Delsarte–Yudin bounds for 38 particles on the sphere S³ with the attractive–repulsive power law r³ − 2r²

N = 38 classical particles lie on the unit sphere in ℝ⁴, and r is the chord between two. The energy E sums r³ − 2r² over all 703 pairs, and E₀ is its minimum. Particles may coincide.

Bounds are rounded outwards (lower ones down, upper ones up). Gaps and the slack on the trial come from the printed bounds, and shares of the slack are rounded so that they add up.

Write r³ − 2r² as f(t), with t = x·y = 1 − r²/2. The zonal polynomials of S³ are P₁ = t, P₂ = (4t² − 1)/3, P₃ = 2t³ − t, P₄ = (16t⁴ − 12t² + 1)/5, P₅ = (16t⁵ − 16t³ + 3t)/3, … By the addition theorem, each structure factor S_k = 1 + (1/19) Σ_pairs P_k(t) is a sum of squares. For h = Σ c_k P_k,
E = 722 c₀ − 19 h(1) + Σ_pairs (f − h) + 19 Σ_(k≥1) c_k S_k,
so E₀ ≥ 722 c₀ − 19 h(1) if h ≤ f and c₁, c₂, … ≥ 0. Numerically f = −0.896 − 0.139 P₁ + 0.847 P₂ + 0.116 P₃ + 0.0362 P₄ + 0.0153 P₅ + 0.00768 P₆ + … The negative P₁ term rules out h = f.

Linear programs find h, and interval arithmetic proves h ≤ f. The dual optimum (uncertified) gives a particle w partners at each contact point t, and its first negative S_k shows the least degree worth trying next.
degree | t (w) with w ≥ 0.01 | f(t) | lower bound | next S_k ≤ −0.002 (k ≤ 20) | seconds
1 | 0.111 (37) | −1.185 | −834 | S₂ = −11 | 0.04
2 | 0.479 (37) | −1.02 | −717.2 | S₃ = −8.6 | 0.03
3 | 0.085 (21.4), 0.731 (15.6) | −1.184, −0.681 | −683.4 | S₅ = −0.97 | 0.04
5 | 0.113 (22.5), 0.753 (14.5) | −1.185, −0.641 | −683.3 | S₆ = −4.3 | 0.04
7 | 0.048 (17.2), 0.516 (13.6), 0.885 (6.2) | −1.181, −0.984, −0.35 | −681.6 | S₉ = −0.72 | 0.05
9 | 0.061 (18.1), 0.545 (13.4), 0.898 (5.5) | −1.182, −0.952, −0.316 | −681.6 | S₁₀ = −2.8 | 0.05
12 | 0.03 (14.7), 0.409 (13.2), 0.784 (6.1), 0.925 (2.9) | −1.178, −1.079, −0.58, −0.242 | −681.5 | S₁₄ = −1.5 | 0.06
16 | 0.025 (14.2), 0.379 (11.8), 0.602 (3.5), 0.841 (6.4), 0.961 (1.1) | −1.177, −1.1, −0.882, −0.457, −0.134 | −681.4 | S₁₈ = −0.98 | 0.07
20 | 0.027 (14.2), 0.357 (9.6), 0.508 (4.3), 0.737 (3.1), 0.869 (5), 0.973 (0.69) | −1.177, −1.114, −0.992, −0.671, −0.39, −0.095 | −681.4 | – | 0.08

The best of 300 descents has, numerically, 10 kinds of site, with t from −0.531 to 0.880. Its S_k start 11, 0.20, 0.88, 0.42, 0.16, 1.0. Its verified energy gives −681.4 ≤ E₀ ≤ −669.4. Random positions average −629.7, so the correlation energy (the amount that the upper bound saves) is 39.7. Relative to the correlation energy, the gap is 415% at degree 1, 120% at 2, 35% at 3, 35% at 5, 31% at 7, 31% at 9, 30% at 12, 30% at 16 and 30% at 20.

A short certificate is exactly
h = −0.946 + 0.67 P₂ + 0.24 P₃ + 0.02 P₆,
with h ≤ f proved on 13 subintervals. It has h(1) = −0.016 against f(1) = 0, so E₀ ≥ −682.8. Its slack on the trial is 13.4. From unrounded values, the S_k supply 52.7% of that, including S₂ (19.3%), S₃ (30.4%) and S₆ (3.0%). The table shares out the rest, assigning the trial's pairs to the nearest local minimum of f − h.
t | P₂, P₃, P₆ | f | h | pairs | share of slack
0.014 | −0.333, −0.014, −0.142 | −1.175 | −1.175 | 419 | 42.3%
0.865 | 0.664, 0.429, −0.146 | −0.400 | −0.401 | 284 | 5.0%

The same h gives E₀ ≥ −0.473N² + 0.008N for every N.
N | lower | upper
36 | −612.8 | −600.8
37 | −647.3 | −634.7
38 | −682.8 | −669.4
39 | −719.2 | −705.1
40 | −756.5 | −741.8